The monomer–dimer gas on a three-dimensional net with coordination 4, 5 and 6

The infinite net has sites A, B, C and D in each cell (r₁,r₂,r₃). The bonds are A–A(1,0,0), A–B, A–C, A–C(0,1,−1), A–D(0,0,−1), B–B(1,0,0), B–C(0,1,0), B–D, C–D, D–D(1,0,0) and their translates, where a bare letter means cell 0. Dimers cover bonds, no two sharing a site, with activity z = 2. Bound the pressure p = lim (ln Z)/N per site.

Bounds are rounded outwards (lower ones down, upper ones up). Gaps and percentages come from the printed numbers.

By Heilmann–Lieb the matching polynomial's roots are real, with squares x ≤ 4(6 − 1) = 20. So p is the mean of g(x) = ½ ln(1 + 2x), whose derivatives alternate in sign. By Godsil, ⟨xᵏ⟩ counts closed walks of length 2k on the tree of self-avoiding paths.

From A, the paths of 1, 2, … steps number 6, 24, 94, 372, 1474, and the closed walks of 2, 4, … steps 6, 6² + 2×5 + 2×4 + 2×3 = 60, 6³ + 2×6×24 + 2×5² + 2×4² + 2×3² + 94 = 698, then 8750 and 114742.
From B or D, the paths of 1, 2, … steps number 5, 20, 82, 324, 1286, and the closed walks of 2, 4, … steps 5, 5² + 5 + 3×4 + 3 = 45, 5³ + 2×5×20 + 5² + 3×4² + 3² + 82 = 489, then 5849 and 74163.
From C, the paths of 1, 2, … steps number 4, 18, 76, 294, 1160, and the closed walks of 2, 4, … steps 4, 4² + 2×5 + 2×4 = 34, 4³ + 2×4×18 + 2×5² + 2×4² + 76 = 366, then 4400 and 56302.
With five rings of 4 bonds per cell, the mean first departs from that on the tree of all non-reversing paths at k = 4: 6222 − 8×5/4 = 6212.

For k = 0, 1, …, the moments mₖ = ⟨xᵏ⟩ begin 1, 5, 46, 1021/2, 6212, 159685/2, 2128181/2, 29103595/2. The means of (20 − x)xᵏ begin 15, 54, 819/2, 3998, 88795/2, 1065519/2.

A Gauss, Radau or Lobatto rule replaces the spectrum by a few weighted nodes with the same moments up to order K, fixing none, one or both ends of x's range as nodes. The others are the roots of a polynomial that is orthogonal under the weight which vanishes at those ends. The rule integrates a Hermite interpolant of g, whose remainder has one sign, so rules with a node at 0 give lower bounds and the others upper bounds.
K = 1: Lobatto gives (3/4) g(0) + (1/4) g(20), so p ≥ 0.464.
   Gauss gives g(5), so p ≤ 1.199.
K = 2: Radau gives (21/46) g(0) + (25/46) g(46/5), so p ≥ 0.805.
   Radau gives (75/82) g(18/5) + (7/82) g(20) ≈ 0.962 + 0.159, so p ≤ 1.121.
K = 3: Lobatto gives (717/1820) g(0) + 0.5735 g(91/12) + (97/2980) g(20) ≈ 0 + 0.798 + 0.060, so p ≥ 0.858.
   Gauss, from the roots of 14x² − 187x + 291, gives 0.6720 g(1.798) + 0.3280 g(11.56) ≈ 0.5125 + 0.5220, so p ≤ 1.035.
K = 4: Radau, from the roots of 1746x² − 30308x + 100567, gives 0.2918 g(0) + 0.4903 g(4.468) + 0.2179 g(12.89) ≈ 0 + 0.563 + 0.358, so p ≥ 0.921.
   Radau, from the roots of 4302x² − 50476x + 64269, gives 0.6121 g(1.453) + 0.37532 g(10.280) + 0.01261 g(20) ≈ 0.4170 + 0.5763 + 0.0234, so p ≤ 1.017.
K = 5: Lobatto, from the roots of 192807x² − 3041136x + 8787089, gives 0.2648 g(0) + 0.4703 g(3.809) + 0.25995 g(11.963) + 0.004925 g(20) ≈ 0 + 0.5065 + 0.4180 + 0.0091, so p ≥ 0.933.
   Gauss, from the roots of 58686x³ − 1256478x² + 6556222x − 4942325, gives 0.4857 g(0.9038) + 0.36025 g(6.797) + 0.15408 g(13.71) ≈ 0.251 + 0.483 + 0.258, so p ≤ 0.992.

Gaps are relative to the last row's midpoint, p ≈ 0.968, and some odd K are skipped.
K | p ≥ | p ≤ | gap/p
6 | 0.951 | 0.986 | 3.6%
7 | 0.955 | 0.977 | 2.3%
8 | 0.961 | 0.975 | 1.4%
10 | 0.9650 | 0.9705 | 0.57%
12 | 0.9665 | 0.9688 | 0.24%
These rules and 12 exact moments took 2 s. The Mayer series begins 5 − 46 + 2042/3 − 12424 ≈ −11784, with growing terms. At K = 8, knowing only x ≤ 40 gives p ≤ 0.976, and having no ceiling p ≤ 0.977, which multiply the gap by 1.1 and 1.1.

The covered share of the sites is ρ = ⟨zx/(1 + zx)⟩. Its derivatives in x alternate too, and the rules without the top node are Padé approximants. These are the first few.
ρ ≤ 5z/(1 + 5z) ≤ 0.9091
ρ ≥ 25z/(5 + 46z) ≥ 0.5154
ρ ≤ (70z + 291z²)/(14 + 187z + 291z²) ≤ 0.8403
ρ ≥ (8730z + 71224z²)/(1746 + 30308z + 100567z²) ≥ 0.6507
ρ ≤ (293430z + 3582834z² + 4942325z³)/(58686 + 1256478z + 6556222z² + 4942325z³) ≤ 0.7970
K = 12 gives 0.741 ≤ ρ ≤ 0.752. The Bethe approximation, which ignores rings, gives p ≈ 0.9663, and that lies 0.021% of p below the lower bound.